Free energy of a spin-1/2 Heisenberg cluster on a 3×4 torus

Quantum spins a, b, c, d, e, f, g, h, i, j, k, l of size 1/2 have H = ΣJ S·S′ = a·b + a·d + b·c + c·d + e·f + e·h + f·g + g·h + i·j + i·l + j·k + k·l + 2 (a·e + a·i + b·f + b·j + c·g + c·k + d·h + d·l + e·i + f·j + g·k + h·l). With ħ and Boltzmann's constant 1, bound F = −T ln Z at T = 2.

Bounds are rounded outwards (lower ones down, upper ones up), and the gaps between them come from the printed numbers.

There are 2¹² = 4096 states. With X = S(S + 1) = 3/4, the means mₙ of Hⁿ over them are m₁ = 0, m₂ = ΣJ²XX′/3 = (12×(3/4)² + 12×4×(3/4)²)/3 = 45/4 and, with four triangles, aei, bfj, cgk and dhl, m₃ = (2/3)ΣΠ(JX) − ΣJ³XX′/6 = (2/3)(4×27/8) − (243/4)/6 = −9/8. Exact integer traces give the next ones as 2673/8, −135/2, 463311/32, −179109/64.

Adding angular momenta, b·(a + c) ≥ −1, d·(a + c) ≥ −1, 2 (a·e + a·i + e·i) ≥ −3/2, 2 (b·f + b·j + f·j) ≥ −3/2, 2 (c·g + c·k + g·k) ≥ −3/2, 2 (d·h + d·l + h·l) ≥ −3/2, f·(e + g) ≥ −1, h·(e + g) ≥ −1, j·(i + k) ≥ −1 and l·(i + k) ≥ −1, so H ≥ −12. Parallel spins give the ceiling 9.

Z/4096 is the mean over the spectrum of φ(x) = exp(−(1/2)x), whose derivatives alternate in sign. A Gauss, Radau or Lobatto rule replaces the spectrum by a few weighted nodes with the same first K moments. It fixes none, one or both of those two ends as nodes, and the others are the roots of an orthogonal polynomial. By Hermite's remainder it overestimates Z if it has a node at −12, and otherwise underestimates it.
K = 2: Radau gives (5/69) φ(−12) + (64/69) φ(15/16) ≈ 29.23 + 0.58, so F ≥ −23.426.
   Radau gives (36/41) φ(−5/4) + (5/41) φ(9) ≈ 1.6404 + 0.0014, so F ≤ −17.627.
K = 3: Lobatto gives 0.033542 φ(−12) + 0.8884 φ(−29/86) + 0.07801 φ(9) ≈ 13.532 + 1.052 + 0.001, so F ≥ −21.996.
   Gauss, from the roots of 20x² + 2x − 225, gives 0.4925 φ((−1 − √4501)/20) + 0.5075 φ((−1 + √4501)/20) ≈ 2.702 + 0.097, so F ≤ −18.694.
K = 4: Radau, from the roots of 3508x² − 5550x − 33933, gives 0.010286 φ(−12) + 0.5976 φ(−2.418) + 0.3921 φ(4.000) ≈ 4.150 + 2.002 + 0.053, so F ≥ −20.287.
   Radau, from the roots of 628x² + 1538x − 5221, gives 0.3396 φ(−4.357) + 0.6294 φ(1.908) + 0.03100 φ(9) ≈ 3.000 + 0.242 + 0.0003, so F ≤ −18.988.
K = 5: Lobatto, from the roots of 13351x² + 11592x − 118113, gives 0.004958 φ(−12) + 0.4396 φ(−3.440) + 0.5331 φ(2.572) + 0.02232 φ(9) ≈ 2.000 + 2.455 + 0.147 + 0.0002, so F ≥ −19.689.
   Gauss, from the roots of 14752x³ + 1524x² − 437982x − 549, gives 0.1876 φ(−5.500) + 0.6211 φ(−0.001253) + 0.1913 φ(5.398) ≈ 2.935 + 0.621 + 0.013, so F ≤ −19.180.
K = 6: Radau, from the roots of x³ − 2.02379x² − 26.3244x + 20.5382, gives 0.001993 φ(−12) + 0.26914 φ(−4.6262) + 0.5889 φ(0.7528) + 0.1400 φ(5.897) ≈ 0.804 + 2.720 + 0.404 + 0.007, so F ≥ −19.376.
   Radau, from the roots of x³ + 3.4005x² − 21.615x − 27.449, gives 0.12118 φ(−6.1795) + 0.5454 φ(−1.135) + 0.3210 φ(3.914) + 0.01237 φ(9) ≈ 2.663 + 0.962 + 0.045 + 0.0001, so F ≤ −19.235.

Twenty traces took 25 s. Gaps are relative to −T ln 4096 − F, which is 2.63 at the last row's midpoint, and K = 11 is skipped.
K | F ≥ | F ≤ | gap
6 | −19.376 | −19.235 | 5.4%
7 | −19.296 | −19.257 | 1.5%
8 | −19.2723 | −19.2634 | 0.34%
9 | −19.2668 | −19.2648 | 0.076%
10 | −19.26564 | −19.26525 | 0.015%
12 | −19.265372 | −19.265357 | 0.00057%
13 | −19.2653624 | −19.2653601 | 8.7×10⁻⁵%
For the lower bound at K = 6, the bond-by-bond floor −27 gives −21.698, and the floor −9.84 from a certified diagonalization gives −19.323.

The susceptibility has χT = tr M²e^(−H/T)/Z, with M = ΣSᶻ. The same rules bound that trace, on the spectrum weighted by M², and it is divided by the opposite bound on Z. The mean of M² over all states is ΣX/3 = 3, that of M²H is (2/9)ΣJXX′ = 9/2, and higher powers of H give 159/4, 591/4, 10905/8, 114027/16. With K = 12:
T | F ≥ | F ≤ | χT ≥ | χT ≤
8 | −67.245 | −67.244 | 2.484 | 2.485
4 | −34.659 | −34.658 | 2.060 | 2.061
2 | −19.266 | −19.265 | 1.459 | 1.460
1 | −12.744 | −12.733 | 0.88 | 0.91
1/2 | −11.00 | −10.31 | 0.11 | 2.84